Ground-state bootstrap of two planar rotors with dipole-like coupling

The angles φⱼ have period 2π, and nⱼ = −i ∂/∂φⱼ has no cut-off. H = n₁² + n₂² + V, with
  V = −6 cos 2φ₁ − 3 cos(φ₁ + φ₂) − cos(φ₁ − φ₂) − 6 cos 2φ₂.
Bound the ground energy E₀ on both sides.

Bounds are rounded outwards (lower ones down, upper ones up). Gaps and growth factors come from the printed numbers.

The ground state is invariant under (φ₁, φ₂) → (−φ₁, −φ₂), (φ₁, φ₂) → (φ₁ + π, φ₂ + π) and (φ₁, φ₂) → (φ₂, φ₁). For an angle θ, write i[H, θ] = 2κm with [θ, m] = i, and V′ = i[m, V]. The stationarity of m sin tθ is the recursion 2κt⟨m cos tθ m⟩ = ⟨V′ sin tθ⟩ − ½κt³⟨cos tθ⟩. For instance, at t = 1:
  θ = 2φ₁: κ = 4, m = 0.5n₁, V′ = 6 sin 2φ₁ + 1.5 sin(φ₁ + φ₂) + 0.5 sin(φ₁ − φ₂)
    ⟨m cos θ m⟩ = (12 − 8⟨cos 2φ₁⟩ + ⟨cos(φ₁ + φ₂)⟩ + 3⟨cos(φ₁ − φ₂)⟩ − 12⟨cos 4φ₁⟩ − 3⟨cos(3φ₁ + φ₂)⟩ − ⟨cos(3φ₁ − φ₂)⟩)/32
  θ = φ₁ + φ₂: κ = 2, m = 0.5n₁ + 0.5n₂, V′ = 6 sin 2φ₁ + 3 sin(φ₁ + φ₂) + 6 sin 2φ₂
    ⟨m cos θ m⟩ = 0.375 − 0.25⟨cos(φ₁ + φ₂)⟩ + 1.5⟨cos(φ₁ − φ₂)⟩ − 0.75⟨cos(3φ₁ + φ₂)⟩ − 0.375⟨cos(2φ₁ + 2φ₂)⟩ − 0.75⟨cos(φ₁ + 3φ₂)⟩
  θ = φ₁ − φ₂: κ = 2, m = 0.5n₁ − 0.5n₂, V′ = 6 sin 2φ₁ + sin(φ₁ − φ₂) − 6 sin 2φ₂
    ⟨m cos θ m⟩ = 0.125 + 1.5⟨cos(φ₁ + φ₂)⟩ − 0.25⟨cos(φ₁ − φ₂)⟩ − 0.75⟨cos(3φ₁ − φ₂)⟩ − 0.125⟨cos(2φ₁ − 2φ₂)⟩ − 0.75⟨cos(φ₁ − 3φ₂)⟩

For a real periodic F, H is the local energy ε = (H exp F)/exp F plus a positive form in the operators ∂ⱼ − ∂ⱼF. Take
  F = 0.34 cos 2φ₁ + 1.12 cos(φ₁ + φ₂) + 0.98 cos(φ₁ − φ₂) + 0.34 cos 2φ₂
  ∂₁F = −0.68 sin 2φ₁ − 1.12 sin(φ₁ + φ₂) − 0.98 sin(φ₁ − φ₂)
  ∂₂F = −1.12 sin(φ₁ + φ₂) + 0.98 sin(φ₁ − φ₂) − 0.68 sin 2φ₂
  ε = −2.6772 − 4.64 cos 2φ₁ − 2.0928 cos(φ₁ + φ₂) − 0.5632 cos(φ₁ − φ₂) − 4.64 cos 2φ₂ + 0.2312 cos 4φ₁ + 0.7616 cos(3φ₁ + φ₂) + 0.6664 cos(3φ₁ − φ₂) + 1.2544 cos(2φ₁ + 2φ₂) + 0.9604 cos(2φ₁ − 2φ₂) + 0.7616 cos(φ₁ + 3φ₂) + 0.6664 cos(φ₁ − 3φ₂) + 0.2312 cos 4φ₂
A sum of squares proves ε ≥ −9.49, so E₀ ≥ −9.49.

At level L, an operator O combines products of up to L of V's exponentials, and of up to L − 1 with one nⱼ. Every state has ⟨O†O⟩ ≥ 0, and the ground state is stationary and has ⟨O†[H, O]⟩ ≥ 0 too. The least and greatest ⟨H⟩ that they allow bound E₀, by exactly checked semidefinite duals. The gap is from the lower bound to the best trial energy, relative to the zero-point energy, E₀ − min V ≈ 6.98.

L | operators | lower, from ⟨O†O⟩ alone | lower | upper | gap | seconds
1 | 11 | −9.49 | −9.42 | none | 0.057 | 0.1
2 | 43 | −9.034 | −9.0218 | −2.06 | 3.1×10⁻⁴ | 0.5
3 | 99 | −9.0210 | −9.019674 | −2.33 | 3.9×10⁻⁶ | 5

Trial states give E₀ ≤ −9.0138 (a product state) and E₀ ≤ −9.019647 (all |nⱼ| ≤ 15). With constraints left out at level 2:

restriction | lower | distance from the best trial energy grows by
no exponential multiplies an nⱼ | −9.079 | ×28
only multiples of one term's angle | −9.0238 | ×1.9
no product of two exponentials | −9.0291 | ×4.4
no new operator uses φ₁ + φ₂ | −9.0246 | ×2.3
no new operator uses φ₁ − φ₂ | −9.0245 | ×2.3

The constraints bound other means too. The last two columns are uncertified.

mean of | certified at level 2, with ⟨H⟩ ≤ the trial energy | an optimum of ⟨O†O⟩ ≥ 0 at level 1 | product state
cos(φ₁ − φ₂) | [0.8489, 0.8504] | 0.85 | 0.86
cos(φ₁ + φ₂) | [0.8600, 0.8614] | 0.86 | 0.86
cos 2φ₁ | [0.73333, 0.73421] | 0.74 | 0.73
n₁² | [1.6057, 1.6121] | 1.39 | 1.61
n₁n₂ | [0.0649, 0.0694] | 0.066 | 0 within 10⁻⁴

Second-order perturbation theory gives −11.50, which is provably too low. The harmonic approximation min V + ½Σω, with min V ≈ −16 and ω ≈ 7.21, 7.75, gives −8.52, which is provably too high.